A spin-1 Coulomb problem with Rashba coupling, in an in-plane Zeeman field

In effective atomic units, H = ½p² + 0.25(S_xp_y − S_yp_x) − 0.1S_x − 1/r, with spin-1 matrices S. Enclose E, the second level with even parity under x → −x combined with 2S_x² − 1, in the 2D continuum.

Bounds are rounded outwards (lower ones down, upper ones up), and each ε up to which W ≥ 0 is proved is rounded down. Gaps and percentages come from the printed numbers.

Without the attraction, H₀ has the lowest band ½p² − √((0.25p_y − 0.1)² + (0.25p_x)²). At its minimum the spin lies along the field, and the energy is E₀ = −0.25²/2 − 0.1 = −0.13125. Below, a label (m, spin) stands for its normalized projection on the mirror sector, so that m = 0 with +1 has the spinor (|+1⟩ + |−1⟩)/√2.

Giving 0.44p² to the attraction puts its second level in this sector, n = 1/2, at −2/0.88. Then the band of H₀ − 0.44p² starts at −0.25²/0.24 − 0.1 = −173/480. Together, E ≥ −2.634.

To prove E ≥ ε, show that H − ε has at most one negative eigenvalue. For a share t of the kinetic energy, write H − ε = [t(p² + λ²)/2 − 1/r] + W. The bracket is diagonal in the Sturmians, which are Coulomb functions with the common exponent λ and ⟨1/r⟩ = 1. Its entries are tλn − 1, with n = radial nodes + |m| + ½, so only the first few are negative. If W ≥ 0, then W ≥ WP(PWP)⁻¹PW for any projector P (Aronszajn), and with P on a few Sturmians that leaves a finite matrix. For one function φ, with w = ⟨s, Wφ⟩ on each Sturmian s, the determinant changes sign, so that one negative eigenvalue is lifted, if ⟨φ, Wφ⟩ + Σw²/(tλn − 1) < 0. Sturmians left out of a table have w = 0.

Take t = 0.85, λ = 2 and ε = −2.026. Then the band of H₀ − 0.425p² starts at −0.25²/0.3 − 0.1 = −37/120. That is at least ε + tλ²/2 = −0.326, so W ≥ 0. For the single Sturmian φ with n, m, spin = 1/2, 0, +1,
  Wφ = [0.15/r + 0.026 + 0.25(S_xp_y − S_yp_x) − 0.1S_x]φ.
The table has each operator's element between s and φ at λ = 1. By scaling, w is their sum with the weights 0.026/2 = 0.013, 0.25 and −0.1/2 = −0.05, plus 0.15 for s = φ.
s (n, m, spin) | overlap | S_xp_y − S_yp_x | S_x | w | tλn − 1 | w²/(tλn − 1)
1/2, 0, +1 | 1/2 | 0 | 0 | 0.15650 | −0.15 | −0.16328
1/2, 0, 0 | 0 | 0 | 1/2 | −0.025000 | −0.15 | −0.0041667
3/2, 0, +1 | −1/2 | 0 | 0 | −0.0065000 | 1.55 | 2.73e-5
3/2, 0, 0 | 0 | 0 | −1/2 | 0.025000 | 1.55 | 4.03e-4
3/2, 1, 0 | 0 | 1/2 | 0 | 0.12500 | 1.55 | 0.010081
The last column and ⟨φ, Wφ⟩ = 0.15650 add up to −4.4e-4 < 0. That lifts one of the two negative eigenvalues, so E ≥ −2.026.

A mixture φ = Σ c·s does better, at t = 0.83, λ = 2 and ε = −1.95. Then the band of H₀ − 0.415p² starts at −0.25²/0.34 − 0.1 = −193/680. That covers ε + tλ²/2 = −0.29. With ⟨X⟩ for ⟨s, Xφ⟩ at λ = 2,
  w = ⟨s, Wφ⟩ = 0.34·n·c − 0.05⟨1⟩ + 0.25⟨S_xp_y − S_yp_x⟩ − 0.1⟨S_x⟩.
s (n, m, spin) | c | ⟨1⟩ | ⟨S_xp_y − S_yp_x⟩ | ⟨S_x⟩ | w | tλn − 1 | w²/(tλn − 1)
1/2, 0, +1 | 15 | 3.750 | −0.5000 | −3.250 | 2.563 | −0.17 | −38.64
1/2, 0, 0 | −13 | −3.250 | 0.7071 | 3.750 | −2.246 | −0.17 | −29.67
3/2, 0, +1 | 0 | −3.750 | 0 | 3.250 | −0.1375 | 1.49 | 0.013
3/2, 0, 0 | 0 | 3.250 | 0 | −3.750 | 0.2125 | 1.49 | 0.030
3/2, 1, +1 | 0 | 0 | 0 | −0.5303 | 0.05303 | 1.49 | 0.0019
3/2, 1, 0 | −1 | −0.7500 | 7.500 | 0.5303 | 1.349 | 1.49 | 1.221
3/2, 1, −1 | 1 | 0.7500 | −9.192 | −0.5303 | −1.772 | 1.49 | 2.107
5/2, 0, +1 | 0 | 0 | 0.5000 | 0 | 0.1250 | 3.15 | 0.0050
5/2, 0, 0 | 0 | 0 | −0.7071 | 0 | −0.1768 | 3.15 | 0.0099
5/2, 1, +1 | 0 | 0 | 0 | 0.3062 | −0.03062 | 3.15 | 3.0e-4
5/2, 1, 0 | 0 | 0.433013 | 0 | −0.306186 | 0.008968 | 3.15 | 2.6e-5
5/2, 1, −1 | 0 | −0.433013 | 0 | 0.306186 | −0.008968 | 3.15 | 2.6e-5
5/2, 2, −1 | 0 | 0 | −1.2247 | 0 | −0.3062 | 3.15 | 0.030
Here Σ cw = 64.52 and the last column sums to −64.89. Their total is negative, so E ≥ −1.95.

Now P takes all Sturmians with n ≤ N. The upper bound is Rayleigh–Ritz's in the same shells, with its own λ, and both are checked in interval arithmetic.
N | functions | λ | t | lower | upper | gap/binding | seconds, given λ
1/2 | 2 | 2 | 0.83 | −1.957 | −1.900 | 0.031 | 0.009
3/2 | 7 | 2 | 0.83 | −1.946115 | −1.94569 | 2.3e-4 | 0.009
5/2 | 15 | 2 | 0.83 | −1.9460530 | −1.9460512 | 9.9e-7 | 0.01
The binding energy obeys 1.8148012 ≤ E₀ − E ≤ 1.8148030, and relative gaps use its lower end. The earlier lower bounds fall short of the best upper one by 38% (shared kinetic energy), 4.4% (one-function projection) and 0.22% (mixture).

At N = 3/2 and λ = 2, a small t leaves more Sturmians with tλn < 1, and a large t makes W ≥ 0 fail sooner:
t | 1/(tλ) | W ≥ 0 is proved up to ε = | lower
0.08 | 6.25 | −0.294 | none found
0.2 | 2.50 | −0.540 | none found
0.5 | 1.00 | −1.163 | −1.94662
0.83 | 0.602 | −1.944 | −1.946115
0.91 | 0.549 | −2.268 | −2.268

The best Ritz function's moments (uncertified) are ⟨1/r⟩ ≈ 4.00, ⟨r⟩ ≈ 0.500, ⟨S_xp_y − S_yp_x⟩ ≈ −0.358 and ⟨S_x⟩ ≈ −0.982. The weights of abs(m) = 0 and 1 are 0.9834 and 0.0165, with the rest at higher abs(m).

Other levels, bounded the same way:
sector | level | lower | upper | level − E ≥ | ≤
odd mirror parity | 1 | −2.0315 | −2.0314 | −0.0855 | −0.0853
even mirror parity | 1 | −2.1473 | −2.1472 | −0.2013 | −0.2011

Varying a factor on the coupling:
factor | E₀ | binding at least | at most
0.3 | −0.1028 | 1.8014 | 1.8015
0.7 | −0.1153 | 1.8076 | 1.8077
1 | −0.13125 | 1.8148 | 1.8149
1.4 | −0.16125 | 1.8266 | 1.8267